Intermediate Hamiltonians for the sech well

In the continuum in three dimensions, H = −∇² + V(r) (ħ = 1, mass ½), with V(r) = −120 sech(r). Bound the lowest level E with ℓ = 0 and with ℓ = 1, by splitting off a solvable Coulomb Hamiltonian H₀ and projecting the rest on N functions. Errors, in brackets, are relative to the binding energy.

Bounds are rounded outwards (lower ones down, upper ones up), and the Sturmians' κ and Z in the safe direction. Errors come from the printed numbers.

Write H = H₀ + W with W > 0. By Cauchy–Schwarz, W ≥ Σ|i⟩(B⁻¹)ᵢⱼ⟨j| for any N functions, where Bᵢⱼ = ⟨i|1/W|j⟩. Bazley takes H₀'s lowest eigenstates, so the levels are bounded below by those of an N×N matrix, but capped at the first level of H₀ that is left out. Ritz's upper bound uses ⟨i|W|j⟩ in place of B⁻¹. Integrals and eigenvalues are enclosed in interval arithmetic, and errors are measured from the middle of a validated node count's interval. The tables give that matrix's lowest eigenvalue, the cap, and the resulting bounds.

For ℓ = 0, −98.2708647 < E < −98.2708646, and the next level is between −73.218 and −73.217. The base potential −84/r leaves W = 84/r − 120 sech(r). H₀'s levels begin −1764, −441 and −196, and its first two reduced radial functions are r e^(−42r) and (1 − 21r)r e^(−21r). In the first, ⟨1/W⟩ ≈ 0.000456759, whose inverse 2189.34 replaces ⟨W⟩ ≈ 3408.10. For N = 2, with normalized functions, B ≈ [[0.0004567588, −0.0001927485], [−0.0001927485, 0.002244966]] and B⁻¹ ≈ [[2271.64, 195.039], [195.039, 462.187]].
N | matrix's lowest | cap | lower | Ritz | lower, next level
1 | 425.3 | −441 | −441 (349%) | 1645 (1770%) | −441 (502%)
2 | −47.35 | −196 | −196.0 (99%) | −8.1 (92%) | −196 (168%)
3 | −96.10 | −441/4 | −110.3 (12%) | −87.8 (11%) | −110.3 (51%)
4 | −98.638 | −70.56 | −98.64 (0.38%) | −98.05 (0.22%) | −75.4 (3.0%)
6 | −98.468 | −36 | −98.47 (0.20%) | −98.15 (0.12%) | −73.46 (0.33%)
The cap sets the lower bound on E at N = 1, 2 and 3.

The deeper base −130/r, tuned for N = 6, has the levels −4225, −4225/4 and −4225/9. In its lowest state, ⟨1/W⟩ ≈ 0.000182739, whose inverse 5472.29 replaces ⟨W⟩ ≈ 8330.04. For N = 2, with normalized functions, B ≈ [[0.000182739, −0.0000714926], [−0.0000714926, 0.000788890]] and B⁻¹ ≈ [[5673.44, 514.151], [514.151, 1314.20]].
N | matrix's lowest | cap | lower | Ritz | lower, next level
1 | 1247.3 | −4225/4 | −1057 (976%) | 4106 (4280%) | −1057 (1340%)
2 | 66.6 | −4225/9 | −470 (378%) | 146 (249%) | −470 (542%)
3 | −67.42 | −4225/16 | −265 (170%) | −52.9 (46%) | −265 (262%)
4 | −94.18 | −169 | −169.0 (72%) | −90.7 (7.7%) | −169.0 (131%)
6 | −98.385 | −4225/49 | −98.39 (0.12%) | −98.194 (0.078%) | −86.3 (18%)
The cap sets the lower bound on E at N = 1, 2, 3 and 4.

Bound Coulomb states are not complete, but the Sturmians Sₙ, which are r e^(−κr) times Laguerre polynomials orthonormal in the weight 1/r, are. With a base −Z/r, they make H₀ + κ² diagonal, with entries 2κ(n + 1) − Z for n = 0, 1, …. Projecting W on Sₙ/r then proves E ≥ −κ² if that diagonal plus B⁻¹ is positive, and no omitted entry is negative. Any Z ≥ 80 keeps W positive, and Z is taken about as large as the omitted entries allow. The Ritz column uses its own κ, at which −κ² is its result. For N = 1, κ = 21 and Z = 84 give the entries −42 and 0, and B⁻¹ ≈ 78.0832 lifts the first to 36. For N = 2, κ = 14 and Z = 84 give the entries −56, −28 and 0. Then B ≈ [[0.01334023, −0.001201039], [−0.001201039, 0.01535365]], and the sum [[19.4929, 5.90543], [5.90543, 37.5930]] has determinant 700.
N | κ | Z | lower | Sturmian Ritz | time
1 | 21 | 84 | −441 (349%) | −58.5 (40%) | 70 ms
2 | 14 | 84 | −196.0 (99%) | −86.3 (12%) | 0.2 s
3 | 10.5 | 84 | −110.3 (12%) | −95.4 (2.9%) | 0.3 s
4 | 9.91334 | 99 | −98.2744 (0.0036%) | −97.95 (0.33%) | 0.4 s
6 | 9.9131679 | 138 | −98.270898 (0.000034%) | −98.2694 (0.0015%) | 0.7 s
From below, four Sturmians beat the best result with six bound states.

For ℓ = 1, −84.7950426 < E < −84.7950424, and the next level is between −62.013 and −62.012. With the base −84/r, H₀'s levels begin −441, −196 and −441/4, and its first two reduced radial functions are r²e^(−21r) and (1 − 7r)r²e^(−14r). In the first, ⟨1/W⟩ ≈ 0.001793185, whose inverse 557.667 replaces ⟨W⟩ ≈ 763.007. For N = 2, with normalized functions, B ≈ [[0.001793185, −0.0009024465], [−0.0009024465, 0.006899963]] and B⁻¹ ≈ [[596.960, 78.0764], [78.0764, 155.140]].
N | matrix's lowest | cap | lower | Ritz | lower, next level
1 | 116.7 | −196 | −196 (131%) | 323 (481%) | −196 (216%)
2 | −68.07 | −441/4 | −110.3 (30%) | −45.2 (47%) | −110.3 (78%)
3 | −86.59 | −70.56 | −86.6 (2.1%) | −82.5 (2.7%) | −70.6 (14%)
4 | −85.165 | −49 | −85.17 (0.44%) | −84.66 (0.16%) | −63.7 (2.7%)
6 | −84.8433 | −441/16 | −84.844 (0.058%) | −84.780 (0.018%) | −62.64 (1.0%)
The cap sets the lower bound on E at N = 1 and 2.

The deeper base −130/r, tuned for N = 6, has the levels −4225/4, −4225/9 and −4225/16. In its lowest state, ⟨1/W⟩ ≈ 0.000647363, whose inverse 1544.73 replaces ⟨W⟩ ≈ 1992.92. For N = 2, with normalized functions, B ≈ [[0.000647363, −0.000260388], [−0.000260388, 0.00185476]] and B⁻¹ ≈ [[1637.18, 229.842], [229.842, 571.421]].
N | matrix's lowest | cap | lower | Ritz | lower, next level
1 | 488.5 | −4225/9 | −470 (454%) | 937 (1210%) | −470 (658%)
2 | 9.52 | −4225/16 | −265 (213%) | 49 (158%) | −265 (327%)
3 | −68.24 | −169 | −169.0 (99%) | −58.9 (31%) | −169 (173%)
4 | −83.68 | −4225/36 | −117.4 (38%) | −82.0 (3.3%) | −117.4 (89%)
6 | −84.795398 | −4225/64 | −84.79540 (0.00042%) | −84.79464 (0.00047%) | −66.1 (6.6%)
The cap sets the lower bound on E at N = 1, 2, 3 and 4.

With Sturmians, the entries are 2κ(n + 2) − Z. For N = 1, κ = 14 and Z = 84 give the entries −28 and 0, and B⁻¹ ≈ 66.0340 lifts the first to 38. For N = 2, κ = 10.5 and Z = 84 give the entries −42, −21 and 0. Then B ≈ [[0.01675107, −0.003603977], [−0.003603977, 0.02209668]], and the sum [[19.8687, 10.0908], [10.0908, 25.9015]] has determinant 410.
N | κ | Z | lower | Sturmian Ritz | time
1 | 14 | 84 | −196 (131%) | −56.2 (34%) | 90 ms
2 | 10.5 | 84 | −110.3 (30%) | −76.5 (9.8%) | 0.2 s
3 | 9.2101 | 92.1 | −84.826 (0.037%) | −83.3 (1.8%) | 0.3 s
4 | 9.20865 | 110 | −84.7993 (0.0050%) | −84.744 (0.060%) | 0.4 s
6 | 9.208424 | 147 | −84.795073 (0.000036%) | −84.79413 (0.0011%) | 0.7 s
From below, six Sturmians beat the best result with six bound states.